A ladder of bounds on the lowest ¹A′, ³A′ and ³A″ levels of BHeH⁶⁺ (isosceles triangle with apex angle 90°, R = 1 bohr)

Two electrons move in the continuum around fixed nuclei: B and H are each a distance R from He, at an angle of 90°, where R = 1. In atomic units Ĥ = h₁ + h₂ + 1/r₁₂, with h = −∇²/2 − 5/r_B − 2/r_He − 1/r_H. Energies omit the nuclear repulsion, 2/1 + 10/1 + 5/1.414 ≈ 15.536. The point group is Cs, with B at (0.40, 0, 0), He at (−0.55, −0.32, 0) and H at (−0.87, 0.63, 0). In each of the sectors ¹A′ (totally symmetric), ³A′ and ³A″ (transforming like z), the levels are E₀ ≤ E₁ ≤ …, with each multiplet counted once. Enclose E₀.

Bounds are rounded outwards (lower ones and ρ down, upper ones up). Percentage gaps come from the printed numbers.

The simplest bound unites the centres. With the hydrogen-like g_A = −∇²/2 − 8/r_A, h = (5/8)g_B + (1/4)g_He + (1/8)g_H, so dropping the repulsion and filling each g's shells gives at least −64 for singlets (1s²) and −40 for triplets (1s 2s). The states of h below −1.48 are counted by the eigenvalues above 1 of its Birman–Schwinger kernel. Expanding that in 1950 Sturmians, with a bound on the rest, shows that eigenvalue number 31 is at most 0.976, so there are only 30: 20×a′ + 10×a″. Gaussian orbitals |i⟩ approximate those, and 5×a′ + 2×a″ more allow for correlation. Bounds on their residuals prove h ≥ Σ eᵢ|i⟩⟨i| − 1.48(1 − P), where P projects on all 37. These are the main ones used below, with their radius about the centre of charge, their mean inverse distance from each kind of centre (which shows where they sit) and their e:

orbital | √⟨r²⟩ | ⟨1/r_B⟩ | ⟨1/r_He⟩ | ⟨1/r_H⟩ | e
1a′ | 0.513 | 4.98 | 1.02 | 0.72 | −15.243
2a′ | 0.801 | 1.28 | 2.31 | 1.07 | −7.669
3a′ | 0.993 | 1.27 | 1.00 | 0.99 | −5.717
1a″ | 0.990 | 1.34 | 0.95 | 0.71 | −5.527
4a′ | 1.3 | 1.34 | 0.68 | 0.55 | −4.914
5a′ | 1.3 | 1.05 | 1.07 | 1.06 | −4.040
2a″ | 1.5 | 0.82 | 0.86 | 0.74 | −3.461
3a″ | 1.6 | 0.72 | 0.68 | 0.63 | −3.106
4a″ | 2.1 | 0.67 | 0.55 | 0.46 | −2.775

¹A′ has 25·26/2 (a′⊗a′) + 12·13/2 (a″⊗a″) = 403 configurations. ³A′ has 25·24/2 (a′⊗a′) + 12·11/2 (a″⊗a″) = 366 configurations. ³A″ has 25·12 (a′⊗a″) = 300 configurations. Without repulsion a configuration has its bare energy, the sum of its e. A state with an electron outside P is only known to lie above −15.243 − 1.48 = −16.723, a ceiling on every bound from these orbitals. Bazley's projection restores part of the repulsion: by Cauchy–Schwarz, 1/r₁₂ is at least the operator that is (Q r₁₂ Q)⁻¹ on a set Q of configurations and 0 elsewhere, so that replacement lowers every level.

Alone in Q, a configuration is lifted by 1/⟨r₁₂⟩, which is less than its true ⟨1/r₁₂⟩, while the others stay at their bare energies. The lowest few are:

sector | configuration | bare | ⟨r₁₂⟩ | bare + 1/⟨r₁₂⟩ | ⟨1/r₁₂⟩
¹A′ | (1a′)² | −15.243 − 15.243 = −30.486 | 0.4404 | −28.22 | 3.11
¹A′ | 1a′ 2a′ | −15.243 − 7.669 = −22.912 | 1.004 | −21.92 | 1.30
¹A′ | 1a′ 3a′ | −15.243 − 5.717 = −20.960 | 0.9881 | −19.95 | 1.32
¹A′ | 1a′ 4a′ | −15.243 − 4.914 = −20.157 | 1.079 | −19.23 | 1.30
³A′ | 1a′ 2a′ | −15.243 − 7.669 = −22.912 | 1.053 | −21.96 | 1.09
³A′ | 1a′ 3a′ | −15.243 − 5.717 = −20.960 | 1.042 | −20.00 | 1.15
³A′ | 1a′ 4a′ | −15.243 − 4.914 = −20.157 | 1.112 | −19.26 | 1.07
³A′ | 1a′ 5a′ | −15.243 − 4.040 = −19.283 | 1.422 | −18.58 | 0.902
³A″ | 1a′ 1a″ | −15.243 − 5.527 = −20.770 | 0.9978 | −19.77 | 1.20
³A″ | 1a′ 2a″ | −15.243 − 3.461 = −18.704 | 1.531 | −18.05 | 0.791
³A″ | 1a′ 3a″ | −15.243 − 3.106 = −18.349 | 1.616 | −17.73 | 0.716
³A″ | 1a′ 4a″ | −15.243 − 2.775 = −18.018 | 1.979 | −17.51 | 0.636

With Q made of all configurations of the lowest orbitals (24 s in all), each sector's first two levels are bounded as follows:

orbitals | size of Q in ¹A′ | E₀ ≥ | E₁ ≥ | size of Q in ³A′ | E₀ ≥ | E₁ ≥ | size of Q in ³A″ | E₀ ≥ | E₁ ≥
1 | 1 | −28.216 | −22.912 | 0 | −22.912 | −20.960 | 0 | −20.770 | −18.704
2 | 3 | −28.178 | −21.885 | 1 | −21.963 | −20.960 | 0 | −20.770 | −18.704
3 | 6 | −28.175 | −21.883 | 3 | −21.962 | −20.157 | 0 | −20.770 | −18.704
4 | 7 | −28.172 | −21.882 | 3 | −21.962 | −20.157 | 3 | −19.767 | −18.704
6 | 16 | −28.113 | −21.837 | 10 | −21.928 | −19.991 | 5 | −19.760 | −18.704
9 | 31 | −28.105 | −21.825 | 22 | −21.918 | −19.974 | 14 | −19.745 | −18.349
13 | 55 | −28.102 | −21.823 | 42 | −21.918 | −19.950 | 36 | −19.718 | −18.028
30 | 265 | −28.077 | −21.807 | 235 | −21.907 | −19.938 | 200 | −19.705 | −18.001
33 | 319 | −28.026 | −21.770 | 286 | −21.888 | −19.934 | 242 | −19.700 | −17.977
37 | 403 | −27.814 | −21.731 | 366 | −21.868 | −19.897 | 300 | −19.655 | −17.966

For a normalized ψ of K symmetrized correlated Gaussians, λ = ⟨Ĥ⟩ is an upper bound and r = (Ĥ − λ)ψ is the residual. If λ < ρ ≤ E₁, then (Ĥ − E₀)(Ĥ − ρ) ≥ 0, which gives Temple's E₀ ≥ λ − ‖r‖²/(ρ − λ). Even with half its kinetic energy, h is certified to stay above −30. So with T the electrons' kinetic energy and any s > 0, Ĥ + c ≥ (T + s)/2 for c = 60 + s/2. Dividing the product by Ĥ + c discounts the residual's short wavelengths, and gives the weighted bound E₀ ≥ λ − μ(ρ + c)/(ρ − λ) for a certified μ ≥ 2⟨r|(T + s)⁻¹|r⟩. Both norms are rounded up far enough to cover the rounding of λ.

¹A′ has ρ = −21.731, s = 20 and c = 70:

K | λ | ‖r‖² | μ | Temple's bound | weighted bound | seconds
2 | −26.967 | 298 | 1.12 | −83.9 | −37.292 | 0.03
4 | −27.365 | 207 | 0.308 | −64.2 | −30.004 | 0.06
8 | −27.493 | 98.2 | 0.0529 | −44.6 | −27.937 | 0.1
16 | −27.5136 | 47.6 | 0.00898 | −35.75 | −27.5886 | 0.3
32 | −27.51721 | 21.4 | 0.00107 | −31.22 | −27.52614 | 0.8
64 | −27.517631 | 7.58 | 9.67×10⁻⁵ | −28.83 | −27.518438 | 2.2
128 | −27.5176669 | 3.63 | 1.05×10⁻⁵ | −28.145 | −27.5177545 | 6.4

In the last row ρ − λ = 5.7866669, so the weighted bound subtracts 1.05×10⁻⁵·48.269/5.7866669 ≤ 0.0000876.

³A′ has ρ = −19.897, s = 20 and c = 70:

K | λ | ‖r‖² | μ | Temple's bound | weighted bound | seconds
4 | −21.594 | 138 | 0.304 | −103.0 | −30.570 | 0.08
8 | −21.741 | 95.2 | 0.136 | −73.4 | −25.437 | 0.2
16 | −21.813 | 46.0 | 0.0370 | −45.9 | −22.781 | 0.4
32 | −21.830 | 27.5 | 0.00663 | −36.1 | −22.002 | 0.8
64 | −21.8337 | 12.5 | 0.000839 | −28.29 | −21.8555 | 2.2
128 | −21.83412 | 4.96 | 9.68×10⁻⁵ | −24.40 | −21.83663 | 6.3
256 | −21.834157 | 2.34 | 1.77×10⁻⁵ | −23.05 | −21.834615 | 26

In the last row ρ − λ = 1.937157, so the weighted bound subtracts 1.77×10⁻⁵·50.103/1.937157 ≤ 0.000458.

³A″ has ρ = −17.966, s = 20 and c = 70:

K | λ | ‖r‖² | μ | Temple's bound | weighted bound | seconds
4 | −19.468 | 126 | 0.232 | −103.4 | −27.506 | 0.2
8 | −19.580 | 63.6 | 0.0566 | −59.0 | −21.405 | 0.4
16 | −19.611 | 32.1 | 0.0117 | −39.2 | −19.982 | 0.8
32 | −19.6176 | 16.2 | 0.00232 | −29.43 | −19.6907 | 2.0
64 | −19.6185 | 7.46 | 0.000463 | −24.14 | −19.6331 | 5.2
128 | −19.61872 | 4.85 | 0.000110 | −22.56 | −19.62219 | 14
256 | −19.61876 | 4.47 | 3.68×10⁻⁵ | −22.33 | −19.61992 | 44

In the last row ρ − λ = 1.65276, so the weighted bound subtracts 3.68×10⁻⁵·52.034/1.65276 ≤ 0.00116.

Here are the lower bounds together. In brackets is each one's gap to the best upper bound, relative to the ionization energy (the ion's ground energy, from a separate trial function, less this level's upper bound: −15.232 + 27.517 = 12.285 for ¹A′, −15.232 + 21.834 = 6.602 for ³A′, −15.232 + 19.618 = 4.386 for ³A″).

method | ¹A′ | ³A′ | ³A″
united centres | −64 (297%) | −40 (275%) | −40 (465%)
bare | −30.486 (24%) | −22.912 (16%) | −20.770 (26%)
Bazley, one configuration | −28.216 (5.7%) | −21.963 (2.0%) | −19.768 (3.4%)
Bazley, 37 orbitals | −27.814 (2.4%) | −21.868 (0.51%) | −19.655 (0.83%)
Temple | −28.145 (5.1%) | −23.05 (18%) | −22.33 (62%)
weighted | −27.5177545 (0.00071%) | −21.834615 (0.0069%) | −19.61992 (0.026%)
E₀ ∈ | [−27.5177545, −27.5176669] | [−21.834615, −21.834157] | [−19.61992, −19.61876]

³A′ − ¹A′ is in [5.6830519, 5.6835975], and the first row whose bound on ³A′ proves that order is "bare". ³A″ − ¹A′ is in [7.8977469, 7.8989945], and the first row whose bound on ³A″ proves that order is "bare". Adding at least 15.535 for the centres puts ¹A′ above −11.983, at least 9.989 above separated ground-state B³⁺ + He²⁺ + H⁺ (at most −(5 − 5/16)² ≤ −21.972, by a screened 1s² trial function). Adding at least 15.535 for the centres puts ³A′ above −6.300, at least 8.200 above separated ground-state B⁴⁺ + He⁺ + H⁺ (−25/2 − 2 = −14.5). The lowest triplet is ³A′, as the same methods give ³A″ ≥ −19.61992. The last trial functions have these means, which are not bounds (Σ runs over the electrons, and equivalent centres are averaged):

state | kinetic energy | r₁₂ | 1/r₁₂ | Σ1/r_B | Σ1/r_He | Σ1/r_H
¹A′ | 21.810 | 0.489 | 2.787 | 9.306 | 2.074 | 1.438
³A′ | 16.431 | 1.11 | 1.030 | 6.167 | 3.327 | 1.808
³A″ | 15.269 | 1.11 | 1.079 | 6.125 | 1.957 | 1.429